The Neumann gap of a polyomino of 16 squares

· A · · · · ·
· B C D E F G
H I J · K · ·
L M · · · · ·
· N O P · · ·

With ∂ψ/∂n = 0 on the boundary of these 16 unit squares, the continuum −∇² has λ₁ = 0. Bound λ₂. Refine the bounds with high-order elements.

Bounds are rounded outwards (lower ones down, upper ones up). Widths come from the printed bounds.

Let m be the mean of ψ on a square. Over adjacent pairs, Σ(m − m′)² ≤ ∫|∇ψ|², and the variance within the squares is at most ∫|∇ψ|²/π². Adding the variances between and within them gives 1/λ₂ ≤ 1/a + 1/π², where a is the gap of the squares' graph Laplacian.

Dropping IJ and LM leaves a tree. Join every pair of squares by its path. By Cauchy–Schwarz, 16/a is at most the largest total length of the paths through one link.

link | smaller side | sizes | each side's summed distances to it | total length
BC | CDEFGJK | 7, 9 | 14, 21 | 7×9 + 9×14 + 7×21 = 336
BI | HILMNOP | 7, 9 | 13, 22 | 7×9 + 9×13 + 7×22 = 334
CD | DEFGK | 5, 11 | 8, 31 | 5×11 + 11×8 + 5×31 = 298
DE | EFGK | 4, 12 | 4, 42 | 4×12 + 12×4 + 4×42 = 264
IM | MNOP | 4, 12 | 6, 34 | 4×12 + 12×6 + 4×34 = 256
MN | NOP | 3, 13 | 3, 46 | 3×13 + 13×3 + 3×46 = 216
NO | OP | 2, 14 | 1, 59 | 2×14 + 14×1 + 2×59 = 160
EF | FG | 2, 14 | 1, 55 | 2×14 + 14×1 + 2×55 = 152
HI | HL | 2, 14 | 1, 41 | 2×14 + 14×1 + 2×41 = 124
OP | P | 1, 15 | 0, 73 | 15 + 73 = 88
FG | G | 1, 15 | 0, 69 | 15 + 69 = 84
EK | K | 1, 15 | 0, 57 | 15 + 57 = 72
HL | L | 1, 15 | 0, 55 | 15 + 55 = 70
CJ | J | 1, 15 | 0, 43 | 15 + 43 = 58
AB | A | 1, 15 | 0, 41 | 15 + 41 = 56

So a ≥ 1/21 and λ₂ ≥ 0.0473. The full Laplacian has the diagonal (1, 3, 3, 2, 3, 2, 1, 2, 4, 2, 1, 2, 3, 2, 2, 1). With 0.0874 taken off it, the pivots are 0.913, 1.82, 2.36, 1.49, 2.24, 1.47, 0.231, 1.91, 2.65, 0.609, −0.290, 1.29, 1.45, 1.22, 1.10, 0.00029. Only K's is negative, so a > 0.0874 and λ₂ ≥ 0.0866. From above, try a bilinear ψ with these corner values:

  ·  −2  −2   ·   ·   ·   ·   ·
  ·  −2  −1   4  10  16  19  20
 −7  −5  −2   2  12  15  19  20
 −7  −7  −5  −2  15  14   ·   ·
 −8  −9 −11 −14 −15   ·   ·   ·
  · −11 −12 −14 −15   ·   ·   ·

Summed from A to P, ∫|∇ψ|² = (4 + 52 + 136 + 400 + 132 + 76 + 6 + 16 + 76 + 148 + 28 + 16 + 112 + 28 + 40 + 6)/6 = 638/3, ∫ψ² = (112 + 250 + 88 + 1960 + 6384 + 10750 + 13692 + 1528 + 850 + 184 + 7066 + 2170 + 2356 + 4174 + 5872 + 7572)/36 = 16252/9 and ∫ψ = 3/4. Without its mean, ψ gives λ₂ ≤ 0.118. On triangles of diameter h, Crouzeix–Raviart elements with Liu's correction, and conforming linear ones, give these lower and upper bounds:

h | edges | lower | upper | width/upper | time
1 | 111 | 0.094 | 0.120 | 22% | 10 ms
1/2 | 414 | 0.1009 | 0.1107 | 8.9% | 20 ms
1/4 | 1596 | 0.1036 | 0.1075 | 3.6% | 40 ms
1/8 | 6264 | 0.1047 | 0.1063 | 1.5% | 0.3 s (also bounding λ₃ to λ₆)

The finest mesh also proves λ₃ ≥ ρ = 0.283. For a normalized trial state u of energy Λ < ρ and a field σ with div σ = −Λu and σ·n = 0 on the walls, let η² = ∫|σ − ∇u|². Lehmann–Goerisch gives 1/λ₂ ≤ 1/Λ + ρη²/(Λ²(ρ − Λ)).

degree | triangles | η² | lower | upper Λ | width/upper | time
2 | 64 | 0.0031 | 0.1028 | 0.10767 | 4.5% | 20 ms
3 | 256, graded | 3.92×10⁻⁵ | 0.105454 | 0.1055173 | 0.060% | 40 ms
4 | 448, graded | 1.1×10⁻⁶ | 0.1054881 | 0.1054899 | 0.0017% | 0.1 s